Weighted Anderson clusters for the spin-½ Heisenberg ladder with second-neighbour leg bonds

Each cell n ∈ ℤ has spins aₙ and bₙ of length ½ (ħ = 1), and

H = Σₙ [aₙ·aₙ₊₁ + bₙ·bₙ₊₁ + aₙ·bₙ + aₙ·aₙ₊₂ + bₙ·bₙ₊₂].

Bound the ground-state energy per cell, e, by sharing each coupling among its copies in a finite cluster, equally and then optimally.

Gaps come from the printed, rounded bounds.

If the translates of K add up to H, then e is at least K's lowest level. All bounds are verified and rounded outwards. On the consecutive sites a₁, b₁, a₂, b₂, a₃, b₃ (written a₁…b₃), equal shares give

K = (1/2) (a₁·a₂ + a₂·a₃ + b₁·b₂ + b₂·b₃) + (1/3) (a₁·b₁ + a₂·b₂ + a₃·b₃) + a₁·a₃ + b₁·b₃.

The sectors of K begin at −(7 + 6√6)/12 ≈ −1.8081 for total spin 0 (5 multiplets), −1.469 for 1 (9), −1/3 for 2 (5) and 1.25 for 3 (1). So e ≥ −1.809.

The lowest multiplet has ⟨a₁·b₁⟩ = −0.19, ⟨a₂·b₂⟩ = −0.74 and ⟨a₃·b₃⟩ = −0.19. To first order, moving part of a positive coupling to a copy with a higher mean raises the level. Optimizing and rounding gives

K = 0.5 a₁·a₂ + 0.5 a₂·a₃ + 0.5 b₁·b₂ + 0.5 b₂·b₃ + 0.5 a₁·b₁ + 0.5 a₃·b₃ + a₁·a₃ + b₁·b₃.

The sectors of K begin at −(2 + √21)/4 ≈ −1.646 for total spin 0, −1.623 for 1, −0.5 for 2 and 1.25 for 3. So e ≥ −1.646. This cluster's −1.636 in the table below uses the shares before rounding.

Matrix-product states of bond dimension χ give e ≤ −0.939 (χ = 2), −1.076 (χ = 4), −1.171 (χ = 8), −1.227 (χ = 16), −1.235 (χ = 32) and −1.236 (χ = 48). For 11 of the 18 clusters tried, picked by their results, the table has the lower bound with equal shares, that level's total spin, and the bound with optimized shares. A gap is the distance to −1.236 as a fraction of |e| ≈ 1.236.

cluster | spins | states | equal shares | total spin | gap | optimized | gap | time
a₁…b₃ | 6 | 64 | −1.809 | 0 | 46% | −1.636 | 32% | 0.01 s
a₁…a₄ | 7 | 128 | −1.667 | ½ | 35% | −1.630 | 32% | 0.03 s
b₁…a₅ | 8 | 256 | −1.691 | 0 | 37% | −1.623 | 31% | 0.06 s
a₁…a₅ | 9 | 512 | −1.539 | ½ | 25% | −1.433 | 16% | 0.1 s
b₁…a₆ | 10 | 1024 | −1.406 | 1 | 14% | −1.327 | 7.4% | 0.4 s
a₁…a₆ | 11 | 2048 | −1.424 | ½ | 15% | −1.321 | 6.9% | 0.7 s
a₁…b₆ | 12 | 4096 | −1.438 | 0 | 16% | −1.315 | 6.4% | 5 s
b₁…a₇ | 12 | 4096 | −1.379 | 0 | 12% | −1.300 | 5.2% | 1 s
a₁…a₇ | 13 | 8192 | −1.375 | ½ | 11% | −1.292 | 4.5% | 3 s
a₁…b₇ | 14 | 16384 | −1.383 | 0 | 12% | −1.283 (unconverged) | 3.8% | 12 s
b₁…a₈ | 14 | 16384 | −1.357 | 0 | 9.8% | −1.287 | 4.1% | 11 s

So −1.283 ≤ e ≤ −1.236. The lower bound comes from the row a₁…b₇, by a separate certificate that is not printed. Optimized, b₁…a₆ already beats the −1.357 of 14 spins with equal shares.

On b₁…a₈, the rounded shares below, listed from left to right, prove e ≥ −1.288. This cluster's −1.287 in the table above uses the shares before rounding. At the optimum, some state of the lowest level gives all copies of a term one mean. The means are uncertified.

term | copies' means at equal shares | new shares | common mean at the optimum | trial state
aₙ·aₙ₊₁ | −0.06, −0.08, −0.03, −0.13, 0.02, −0.26 | 0.08, 0.19, 0.3, 0.27, 0.13, 0.03 | −0.096 | −0.101
bₙ·bₙ₊₁ | −0.26, 0.02, −0.13, −0.03, −0.08, −0.06 | 0.03, 0.13, 0.27, 0.3, 0.19, 0.08 | −0.096 | −0.101
aₙ·bₙ | −0.47, −0.39, −0.34, −0.34, −0.39, −0.47 | −0.01, 0.17, 0.34, 0.34, 0.17, −0.01 | −0.435 | −0.478
aₙ·aₙ₊₂ | −0.44, −0.43, −0.31, −0.37, −0.40 | 0.18, 0.2, 0.32, 0.15, 0.15 | −0.330 | −0.278
bₙ·bₙ₊₂ | −0.40, −0.37, −0.31, −0.43, −0.44 | 0.15, 0.15, 0.32, 0.2, 0.18 | −0.330 | −0.278

Periodic rings have the uncertified energies per cell −1.2184 for 6 cells (above [−1.283, −1.236]), −1.2773 for 7 (inside) and −1.2465 for 8 (inside).

With coupling J on bₙ·bₙ₊₂, the cluster a₁…b₃ has these rounded best shares. The upper bounds use χ ≤ 16.

J | equal-share bound | shares of aₙ·aₙ₊₁ | bₙ·bₙ₊₁ | aₙ·bₙ | e ≥ | e ≤
0.25 | −1.330 | 0.5, 0.5 | 0.5, 0.5 | 0.5, 0, 0.5 | −1.296 | −1.098
0.5 | −1.472 | 0.5, 0.5 | 0.5, 0.5 | 0.55, −0.1, 0.55 | −1.367 | −1.124
1.5 | −2.168 | 0.5, 0.5 | 0.5, 0.5 | 0.5, 0, 0.5 | −1.978 | −1.373
2 | −2.534 | 0.5, 0.5 | 0.5, 0.5 | 0.5, 0, 0.5 | −2.330 | −1.540